Periodic minorants for the fluxonium potential 4φ² − 10 cos φ + cos 2φ

A Josephson junction shunted by an inductor, at zero flux, has H = 4n² + V in units of its charging energy, with V = 4φ² − 10 cos φ + cos 2φ. Here n = −i d/dφ, and φ runs over the whole line. Bound the two lowest levels, E₀ and E₁.

Bounds, including those on π² and E₁ − E₀, are rounded outwards (lower ones down, upper ones up). Gaps come from the printed numbers.

Replacing the cosines by −11 leaves an oscillator of frequency 8, so E₀ ≥ −7.00 and E₁ ≥ 1.00. To do better, take a whole number M, put z = cos(φ/M), and keep the first J of the positive terms in φ² = M²[2(1 − z) + (1/3)(1 − z)² + (4/45)(1 − z)³ + …], for |φ| ≤ πM. Neumann cuts at ±πM only lower the levels, so in each parity the lesser of the inner level and the least V outside is a lower bound. With M = 2, V > 145.8 outside, as π² > 9.8, and J = 1 gives V ≥ 8z⁴ − 28z² − 32z + 43 inside. The inner problem's lowest even and odd states ψ have the sign of a factor G, so μₜ = ∫zᵗGψ dφ are moments of a positive measure (Handy and Bessis). Write (H − E)Gh(z) = GR, with primes for d/dz. Then ∫GRψ dφ = 0 is their recursion.
For E₀, with G = 1 and μ₀ = 1:
  R = (z² − 1)h″ + zh′ + (8z⁴ − 28z² − 32z + 43 − E)h
  8μₜ₊₄ − 28μₜ₊₂ − 32μₜ₊₁ + [(t² + 43) − E]μₜ − t(t − 1)μₜ₋₂ = 0
  μ₄ = −5.375 + 0.125E + 4μ₁ + 3.5μ₂
  μ₅ = −5.5μ₁ + 0.125Eμ₁ + 4μ₂ + 3.5μ₃
  μ₆ = (−297 + 7E + 224μ₁ + 102μ₂ + 2Eμ₂ + 64μ₃)/16
At E = −4,
  h = z⁴ − 2z³ + 1.7z² − 0.69z + 0.131
  h′ = 4z³ − 6z² + 3.4z − 0.69
  h″ = 12z² − 12z + 3.4
  R = 8z⁸ − 16z⁷ − 14.4z⁶ + 18.48z⁵ + 80.448z⁴ − 147.08z³ + 93.112z² − 25.312z + 2.757
R is positive for −1 < z < 1, with minimum 0.0034 at z ≈ 0.854. As h > 0 too, the local energy E + R/h exceeds E, and E₀ > −4 (Barta).
For E₁, with G = sin(φ/4) and μ₀ = 1:
  R = (z² − 1)h″ + (2z + 1)h′ + (8z⁴ − 28z² − 32z + 43.25 − E)h
  8μₜ₊₄ − 28μₜ₊₂ − 32μₜ₊₁ + [0.25(4t² + 4t + 173) − E]μₜ + tμₜ₋₁ − t(t − 1)μₜ₋₂ = 0
  μ₄ = (−173 + 4E + 128μ₁ + 112μ₂)/32
  μ₅ = (−4 − 181μ₁ + 4Eμ₁ + 128μ₂ + 112μ₃)/32
  μ₆ = (−1195 + 28E + 880μ₁ + 390μ₂ + 8Eμ₂ + 256μ₃)/64
At E = 6.76,
  h = z⁶ − z⁵ + 0.6z⁴ + 0.1z³ + 0.03z² − 0.03z + 0.021
  h′ = 6z⁵ − 5z⁴ + 2.4z³ + 0.3z² + 0.06z − 0.03
  h″ = 30z⁴ − 20z³ + 7.2z² + 0.6z + 0.06
  R = 8z¹⁰ − 8z⁹ − 23.2z⁸ − 3.2z⁷ + 93.93z⁶ − 82.73z⁵ − 4.978z⁴ + 27.129z³ − 5.2533z² − 2.3667z + 0.67629
R is positive for −1 < z < 1, with minimum 0.0015 at z ≈ 0.742. Also h > 0, so E₁ > 6.76.

The table has the best bounds found for other M and J too, each with an exactly checked h. Diagonalization guides the choice of M, E and the highest moment, and the times leave out the lower orders run first. The gap is from E₀'s lower bound to its best upper bound, which is given below, relative to E₁ − E₀ ≈ 10.7.

M | J | highest moment in either parity | E₀ ≥ | E₁ ≥ | gap | seconds
2 | 1 | 16 | −3.687 | 6.90 | 0.0033 | 0.3
2 | 2 | 16 | −3.6535 | 7.067 | 2.0×10⁻⁴ | 0.3
3 | 1 | 20 | −3.667 | 7.003 | 0.0015 | 0.4
3 | 3 | 24 | −3.651424 | 7.08143 | 1.9×10⁻⁶ | 0.7
4 | 4 | 32 | −3.65140420 | 7.0816055 | 1.3×10⁻⁸ | 2
5 | 8 | 32 | −3.651404159 | 7.08160642 | 9.0×10⁻⁹ | 2

For M = 3 and J = 3 the potential is 32z⁶ − 48z⁴ − 43.2z³ + 39.6z² − 75.6z + 86.2. Moments up to z⁸, z¹², z¹⁶, z²⁰ and z²⁴ give E₀ ≥ −5.5, −3.683, −3.65201, −3.651437 and −3.651424.

From above, a Gaussian of variance v, and φ times it, have the energies
  1/v + 4v − 10 exp(−0.5v) + exp(−2v)
  3/v + 12v − 10(1 − v) exp(−0.5v) + (1 − 4v) exp(−2v)

oscillator states of each parity | v | E₀ ≤ | E₁ ≤
1 | 0.3 | −3.52 | 7.47
4 | 0.5 | −3.6514014 | 7.081622
12 | 0.5 | −3.651404063 | 7.08160710
45 | 0.2 | −3.651404062 | 7.08160710

So the best bounds put the transition energy E₁ − E₀ in [10.733010483, 10.733011259].